Ground-state bootstrap of a Fermi–Pasta–Ulam–Tsingou chain with fixed ends

On the whole of ℝ⁴, with ħ = 1, H = 0.5p_x² + 0.5p_y² + p_z² + 0.5p_w² + V and
  V = 0.5[x⁴ + (y − x)⁴ + (z − y)⁴ + (w − z)⁴ + w⁴].
Bound the ground energy E₀ on both sides.

Bounds, including derived ones, are rounded outwards (lower ones down, upper ones up). Widths, growth factors and percentages come from the printed numbers, and keep two significant digits.

Expanded, V = x⁴ − 2x³y + 3x²y² − 2xy³ + y⁴ − 2y³z + 3y²z² − 2yz³ + z⁴ − 2z³w + 3z²w² − 2zw³ + w⁴. The ground state is invariant under (x, y, z, w) → (−x, −y, −z, −w). The partial derivatives of V are
  V_x = 4x³ − 6x²y + 6xy² − 2y³
  V_y = −2x³ + 6x²y − 6xy² + 4y³ − 6y²z + 6yz² − 2z³
  V_z = −2y³ + 6y²z − 6yz² + 4z³ − 6z²w + 6zw² − 2w³
  V_w = −2z³ + 6z²w − 6zw² + 4w³
Stationarity, ⟨[H, O]⟩ = 0, gives
  O = xp_x: ⟨p_x²⟩ = 4⟨x⁴⟩ − 6⟨x³y⟩ + 6⟨x²y²⟩ − 2⟨xy³⟩
  O = yp_y: ⟨p_y²⟩ = −2⟨x³y⟩ + 6⟨x²y²⟩ − 6⟨xy³⟩ + 4⟨y⁴⟩ − 6⟨y³z⟩ + 6⟨y²z²⟩ − 2⟨yz³⟩
  O = zp_z: ⟨p_z²⟩ = −⟨y³z⟩ + 3⟨y²z²⟩ − 3⟨yz³⟩ + 2⟨z⁴⟩ − 3⟨z³w⟩ + 3⟨z²w²⟩ − ⟨zw³⟩
  O = wp_w: ⟨p_w²⟩ = −2⟨z³w⟩ + 6⟨z²w²⟩ − 6⟨zw³⟩ + 4⟨w⁴⟩
  O = xp_y − yp_x: −2⟨x⁴⟩ + 2⟨x³y⟩ − 2⟨xy³⟩ − 6⟨xy²z⟩ + 6⟨xyz²⟩ − 2⟨xz³⟩ + 2⟨y⁴⟩ = 0
  O = 2xp_z − zp_x: −4⟨x³z⟩ + 6⟨x²yz⟩ − 4⟨xy³⟩ + 6⟨xy²z⟩ − 12⟨xyz²⟩ + 8⟨xz³⟩ − 12⟨xz²w⟩ + 12⟨xzw²⟩ − 4⟨xw³⟩ + 2⟨y³z⟩ = 0
So E₀ = ⟨ε⟩, with ε = 3x⁴ − 6x³y + 9x²y² − 6xy³ + 3y⁴ − 6y³z + 9y²z² − 6yz³ + 3z⁴ − 6z³w + 9z²w² − 6zw³ + 3w⁴.

Every state has ⟨O†O⟩ ≥ 0, and the ground state also has ⟨O†[H, O]⟩ ≥ 0, as O cannot lower its energy. For O = ∂_x + W, with a polynomial W, these are ⟨P⟩ ≥ 0 and ⟨N⟩ ≥ 0, where
  P = xV_x + W² − W_x, N = ½V_xx − 2WV_x + 0.5W_x² + 0.5W_y² + W_z² + 0.5W_w², and likewise in the other variables, with their own ⟨p²⟩ from above as the first term of P.

From below:
  O = ∂_x + 1.4x − 0.5y − 0.1z: P₁ = 4x⁴ − 6x³y + 6x²y² − 2xy³ + 1.96x² − 1.4xy − 0.28xz + 0.25y² + 0.1yz + 0.01z² − 1.4
  O = ∂_y − 0.5x + 1.4y − 0.4z − 0.1w: P₂ = −2x³y + 6x²y² − 6xy³ + 4y⁴ − 6y³z + 6y²z² − 2yz³ + 0.25x² − 1.4xy + 0.4xz + 0.1xw + 1.96y² − 1.12yz − 0.28yw + 0.16z² + 0.08zw + 0.01w² − 1.4
  O = ∂_z − 0.1x − 0.4y + 1.1z − 0.4w: P₃ = −y³z + 3y²z² − 3yz³ + 2z⁴ − 3z³w + 3z²w² − zw³ + 0.01x² + 0.08xy − 0.22xz + 0.08xw + 0.16y² − 0.88yz + 0.32yw + 1.21z² − 0.88zw + 0.16w² − 1.1
  O = ∂_w − 0.1y − 0.4z + 1.4w: P₄ = −2z³w + 6z²w² − 6zw³ + 4w⁴ + 0.01y² + 0.08yz − 0.28yw + 0.16z² − 1.12zw + 1.96w² − 1.4
  ε − 0.5P₁ − 0.5P₂ − P₃ − 0.5P₄ = x⁴ − 2x³y + 3x²y² − 2xy³ + y⁴ − 2y³z + 3y²z² − 2yz³ + z⁴ − 2z³w + 3z²w² − 2zw³ + w⁴ − 1.115x² + 1.32xy + 0.16xz − 0.13xw − 1.27y² + 1.35yz − 0.04yw − 1.375z² + 1.4zw − 1.145w² + 3.2
This is 2.26 plus a sum of squares, whose exact Gram matrix has size 11.
Hence E₀ ≥ 2.26.

From above:
  O = ∂_x + 3x − 0.1y − 0.1z − 0.1w: N₅ = −24x⁴ + 36.8x³y + 0.8x³z + 0.8x³w − 37.2x²y² − 1.2x²yz − 1.2x²yw + 13.2xy³ + 1.2xy²z + 1.2xy²w − 0.4y⁴ − 0.4y³z − 0.4y³w + 6x² − 6xy + 3y² + 4.52
  O = ∂_y − 0.1x + 3.2y − 0.1z + 0.1w: N₆ = −0.4x⁴ + 14x³y − 0.4x³z + 0.4x³w − 39.6x²y² + 1.2x²yz − 1.2x²yw + 39.2xy³ − 2.4xy²z + 1.2xy²w + 1.2xyz² − 0.4xz³ − 25.6y⁴ + 39.2y³z − 0.8y³w − 39.6y²z² + 1.2y²zw + 14yz³ − 1.2yz²w − 0.4z⁴ + 0.4z³w + 3x² − 6xy + 6y² − 6yz + 3z² + 5.14
  O = ∂_z − 0.1x − 0.1y + 2.4z − 0.2w: N₇ = −0.4xy³ + 1.2xy²z − 1.2xyz² + 0.8xz³ − 1.2xz²w + 1.2xzw² − 0.4xw³ − 0.4y⁴ + 10.8y³z − 0.8y³w − 30y²z² + 2.4y²zw + 29.6yz³ − 3.6yz²w + 1.2yzw² − 0.4yw³ − 19.2z⁴ + 30.4z³w − 31.2z²w² + 12zw³ − 0.8w⁴ + 3y² − 6yz + 6z² − 6zw + 3w² + 5.79
  O = ∂_w − 0.1x + 0.1y − 0.2z + 3.2w: N₈ = −0.4xz³ + 1.2xz²w − 1.2xzw² + 0.8xw³ + 0.4yz³ − 1.2yz²w + 1.2yzw² − 0.8yw³ − 0.8z⁴ + 15.2z³w − 40.8z²w² + 40zw³ − 25.6w⁴ + 3z² − 6zw + 6w² + 5.17
  −ε − 0.17N₅ − 0.17N₆ − 0.23N₇ − 0.16N₈ = 1.148x⁴ − 2.636x³y − 0.068x³z − 0.204x³w + 4.056x²y² + 0.408x²yw − 2.816xy³ − 0.072xy²z − 0.408xy²w + 0.072xyz² − 0.052xz³ + 0.084xz²w − 0.084xzw² − 0.036xw³ + 1.512y⁴ − 3.08y³z + 0.388y³w + 4.632y²z² − 0.756y²zw − 3.252yz³ + 1.224yz²w − 0.468yzw² + 0.22yw³ + 1.612z⁴ − 3.492z³w + 4.704z²w² − 3.16zw³ + 1.28w⁴ − 1.53x² + 2.04xy − 2.22y² + 2.4yz − 2.37z² + 2.34zw − 1.65w² − 3.8011
This is −5.7 plus a sum of squares, whose exact Gram matrix has size 11.
Hence E₀ ≤ 5.7.

Give weight 1 to x, y, z and w and weight 2 to each momentum. Both conditions, for all O up to a total weight, and stationarity, for products of two such O, form a semidefinite program in the moments. Its least and greatest ⟨H⟩ bound E₀, and its duals are checked exactly. The width between the bounds is relative to the zero-point energy, E₀ − min V ≈ 3.34.

constraints | free moments | lower | upper | width | seconds
⟨V⟩ with position moments only | 45 | 0 | none | — | 0.04
weight 2, without ⟨O†[H, O]⟩ ≥ 0 | 39 | 2.36 | none | — | 0.05
weight 2 (19 operators) | 39 | 2.36 | 4.88 | 0.75 | 0.07
weight 3 (55 operators) | 143 | 3.3298 | 3.433 | 0.031 | 2

Trial states give E₀ ≤ 3.75 (Hartree product) and E₀ ≤ 3.3380 (15 oscillator states a variable). The bootstrap's upper bound passes the first at weight 3.

With constraints left out at weight 3, each bound's distance from the opposite end of the best interval, [3.3298, 3.3380], grows by the factor in brackets:

restriction | lower | upper
⟨O†O⟩ only without momenta | 1.14 (×270) | 4.55 (×12)
⟨O†O⟩ only to weight 2 | 2.36 (×120) | 4.88 (×15)
no O of weight 3 acts on y | 3.03 (×38) | 3.98 (×6.3)
no O of weight 3 acts on z | 2.91 (×52) | 4.14 (×7.9)
no O of weight 3 acts on w | 3.08 (×31) | 3.90 (×5.5)

The same constraints bound other means. The further columns are uncertified.

mean of | certified at weight 3 | a loose optimum at weight 2, without ⟨O†[H, O]⟩ ≥ 0 | Hartree product state
x² | [0.296, 0.321] | 0.4307 | 0.25
y² | [0.327, 0.362] | 0.50 | 0.21
z² | [0.423, 0.464] | 0.63 | 0.29
w² | [0.298, 0.322] | 0.43 | 0.24
xy | [0.108, 0.132] | 0.18 | 0 within 10⁻⁴
zw | [0.128, 0.154] | 0.20 | 0 within 10⁻⁴
yw | [0.064, 0.087] | 0.11 | 0 within 10⁻⁴
x⁴ | [0.256, 0.283] | 0.1876 | 0.17
p_x² | [0.950, 0.988] | 0.68 | 1.01

The loose optimum has ⟨x⁴⟩/⟨x²⟩² = 1.01, while the true ratio is in [2.48, 3.24]. The variance of w is at least 0.298, so the dipole sum rule makes its polarizability at least 4 × 0.298² ≥ 0.355. A Gaussian with variances 0.24, 0.21, 0.29 and 0.23 gives E₀ ≤ 3.772, above the best upper bound by 13% of the zero-point energy.